Moment hierarchy for the spin-1/2 XY model on a bond-depleted simple cubic lattice, J = (1, 1, 1, 1)

Spins 1/2 with Pauli matrices X, Y, Z sit on an infinite simple cubic lattice with 2/9 of its bonds removed. Its 3D cell has six sites (A1, A2, B1, B2, C1, C2), and B1(1,0,0) is B1 shifted by (1,0,0) cells. Each cell's 14 bonds form four symmetry classes:
class 1, J₁ = 1: A1–B1, A1–B1(1,0,0), A2–B2, A2–B2(−1,0,0) (making chains)
class 2, J₂ = 1: A1–C1, A1–C1(1,0,0), A2–C2, A2–C2(1,0,0) (making chains)
class 3, J₃ = 1: A1–B2, A1–B2(0,1,0), A2–B1, A2–B1(0,−1,0) (making chains)
class 4, J₄ = 1: C1–C2(0,0,1), C1–C2(0,1,1) (making chains)
H = Σ J (XᵢXⱼ + YᵢYⱼ) counts each bond once. Bound the ground-state energy per site, e.

Bounds and proved ranges are rounded outwards (lower ends down, upper ends up). Gaps and percentages come from the printed numbers.

Let t₁, t₂, t₃, t₄ be the means of ⟨XX + YY⟩ over each class. Then e = (2/3)t₁ + (2/3)t₂ + (2/3)t₃ + (1/3)t₄. Averaged over spin rotations about z, a bond has ⟨XX⟩ = ⟨YY⟩ = t/2. Squares give a first bound. Products are symmetrized, so that anticommuting strings cancel, and a string outside H is bounded by ±1.
Call A1 site 0 and B1, B1(1,0,0), C1, C1(1,0,0), B2, B2(0,1,0) sites 1 to 6, with T₁ = X₀X₁+X₀X₂+Y₀Y₁+Y₀Y₂, T₂ = X₀X₃+X₀X₄+Y₀Y₃+Y₀Y₄ and T₃ = X₀X₅+X₀X₆+Y₀Y₅+Y₀Y₆. For V = 8.3 + T₁ + 0.7 T₂ + T₃,
  0 ≤ V² = 68.89 + 16.6 T₁ + 11.62 T₂ + 16.6 T₃ + T₁² + 1.4 T₁T₂ + 2T₁T₃ + 0.49 T₂² + 1.4 T₂T₃ + T₃².
On average T₁ = 2t₁, T₂ = 2t₂, T₃ = 2t₃, T₁² ≤ 12, T₁T₂ ≤ 8, T₁T₃ ≤ 8, T₂² ≤ 12, T₂T₃ ≤ 8 and T₃² ≤ 12, so 33.2 t₁ + 23.24 t₂ + 33.2 t₃ ≥ −137.17.
Call C1 site 0 and A1, A1(−1,0,0), C2(0,0,1), C2(0,1,1) sites 1 to 4, with T₁ = X₀X₁+X₀X₂+Y₀Y₁+Y₀Y₂ and T₂ = X₀X₃+X₀X₄+Y₀Y₃+Y₀Y₄. For V = 5 + 0.6 T₁ + T₂,
  0 ≤ V² = 25 + 6T₁ + 10T₂ + 0.36 T₁² + 1.2 T₁T₂ + T₂².
On average T₁ = 2t₂, T₂ = 2t₄, T₁² ≤ 12, T₁T₂ ≤ 8 and T₂² ≤ 12, so 12t₂ + 20t₄ ≥ −50.92.
Multiplying by 0.02008 and 1/60 and adding gives e ≥ −3.60305 + R, with the remainder R = 0.00002 t₁ + 0.000008 t₂ + 0.00002 t₃ (rounded away from zero). Since t₁ ≥ −2, t₂ ≥ −2 and t₃ ≥ −2, R ≥ −0.0001. So e ≥ −3.6032.

Any state bounds e from above. These repeat a unit along the given cell vectors, perhaps with commuting or disjoint gates on top, so that interval arithmetic can evaluate them on the infinite lattice.
optimized unit | repeated by | e ≤
twelve unentangled spins | (1,0,0) (1,0,−2) (0,1,0) | −2.3333
twelve spins with 28 commuting gates exp(−iθSᶻSᶻ), one a bond, in local axes | (1,0,0) (1,0,−2) (0,1,0) | −2.4802
two 12-site clusters | (1,1,0) (1,0,−2) (1,−1,0) | −2.4222
two 12-site clusters joined by six 4-site gates | (1,1,0) (1,0,−2) (1,−1,0) | −2.4750

The matrix ⟨P†Q⟩ over any list of operators is positive semidefinite in every state. A ground state averaged over symmetries keeps its energy, so entries can be equated under translations and 8 point operations, and many vanish or coincide by spin symmetries and time reversal. Optimizing over the remaining entries, or moments, is a semidefinite program, whose dual certificate is verified in interval arithmetic. Lists are centred on A1, B1 and C1, with 1 included, and reach is the sum of an operator's sites' distances from the centre, in bonds. For example, with A1, B1, C1, B2 as sites 0 to 3, the matrix's real part includes
P \ Q | X₀ | X₁ | X₂ | iZ₀Y₂ | iZ₀Y₃
X₀ | 1 | (1/2)t₁ | (1/2)t₂ | (1/2)t₂ | (1/2)t₃
X₁ | (1/2)t₁ | 1 | ⟨X₁X₂⟩ | 0 | 0
X₂ | (1/2)t₂ | ⟨X₁X₂⟩ | 1 | −⟨Z₀Z₂⟩ | 0
iZ₀Y₂ | (1/2)t₂ | 0 | −⟨Z₀Z₂⟩ | 1 | ⟨Y₂Y₃⟩
iZ₀Y₃ | (1/2)t₃ | 0 | 0 | ⟨Y₂Y₃⟩ | 1

rung | operators added (how many at each centre) | moments | e ≥ | relative gap to −2.4802 | uncertified t₁, t₂, t₃, t₄ | seconds
1 | X, Y, Z to reach 1 (21+15+15); H's own bond strings to reach 1 (12+8+8) | 32 | −3.2999 | 33% | −1.41, −1.41, −1.41, −1.41 | <0.1
2 | X, Y, Z to reach 2 (57+60+60) | 128 | −3.2999 | 33% | −1.41, −1.41, −1.41, −1.41 | <0.1
3 | other Pauli strings on bonds to reach 1 (42+28+28) | 128 | −2.6705 | 7.7% | −1.14, −1.13, −1.14, −1.20 | <0.1
4 | products of spins two steps apart to reach 2 (243+189+189) | 1125 | −2.5813 | 4.1% | −1.11, −1.07, −1.10, −1.18 | 1
5 | three-spin products to reach 2 (405+162+162) | 1125 | −2.5776 | 3.9% | −1.11, −1.07, −1.10, −1.17 | 2
6 | H's own bond strings to reach 3 (48+48+40); other Pauli strings on bonds to reach 3 (168+168+140) | 3902 | −2.5689 | 3.6% | −1.10, −1.07, −1.10, −1.16 | 17
Three-spin products live on connected triples.

Starting from rung 5's −2.5776, each group of operators is either dropped or extended by one shell, and the extensions' gains were used to choose rung 6:
operators | e ≥ if dropped | next reach (how many) | moments | e ≥ if extended
X, Y, Z | −2.5776 | not run | – | –
H's own bond strings | −2.5777 | 3 (48+48+40) | 1866 | −2.5772
other Pauli strings on bonds | −2.5798 | 3 (168+168+140) | 3108 | −2.5689
products of spins two steps apart | −2.6519 | not run | – | –
three-spin products | −2.5813 | not run | – | –
Dropping products of spins two steps apart costs most, 0.0743 or 76% of that rung's gap. Of the extensions that were run, that of other Pauli strings on bonds gains most, 0.0087 or 8.9% of that rung's gap. Adding other Pauli strings on bonds gained 0.6294 at first, but only 0.0022 of that is lost by dropping them now.

Rung 6 raises the −3.6032 worked out above to −2.5689, with a separate certificate that isn't printed. So −2.5689 ≤ e ≤ −2.4802, which is 0.1469 to 0.2356 below the unentangled state's −2.3333. Quantum Monte Carlo on 1152 sites at temperature 1/10 gives an uncertified −2.5030 ± 0.0006, 74% of the way from the lower bound to the upper. Minimizing and maximizing a mean under rung 5 and e ≤ −2.4802 bounds it too.
symmetry-averaged mean | rung 6, uncertified | best trial state | proved range
t₁ | −1.103 | −1.061 | −1.249 to −0.854
t₂ | −1.073 | −1.049 | −1.227 to −0.791
t₃ | −1.098 | −1.061 | not run
t₄ | −1.158 | −1.101 | −1.316 to −0.813
XX on A1–A2 (2 steps) | 0.480 | not run | 0.285 to 0.553
XX on A1–A1(1,0,0) (2 steps) | 0.483 | not run | 0.257 to 0.600
XX on A1–A2(0,0,1) (3 steps) | −0.487 | not run | −0.712 to 0.115
XX on A1–B2(1,0,0) (3 steps) | −0.492 | not run | not run
XX on A1–B1(0,0,1) (4 steps) | 0.543 | not run | not run

At other values of J₂, rung 5 and a state with commuting gates, its repeating unit and angles chosen afresh for each row, give these bounds, beside the rung's uncertified means:
J₂ | e ≥ | e ≤ | relative gap | t₁ | t₂ | t₃ | t₄ | XX on A1–A2
0.25 | −2.0849 | −1.9851 | 5.0% | −1.13 | −0.83 | −1.13 | −1.30 | 0.48
0.5 | −2.2361 | −2.1421 | 4.4% | −1.12 | −0.96 | −1.12 | −1.25 | 0.48
0.75 | −2.4023 | −2.3080 | 4.1% | −1.12 | −1.03 | −1.11 | −1.21 | 0.48
1.25 | −2.7593 | −2.6449 | 4.3% | −1.10 | −1.10 | −1.09 | −1.14 | 0.47
1.5 | −2.9456 | −2.8378 | 3.8% | −1.09 | −1.13 | −1.08 | −1.11 | 0.46
2 | −3.3280 | −3.2071 | 3.8% | −1.07 | −1.16 | −1.06 | −1.06 | 0.45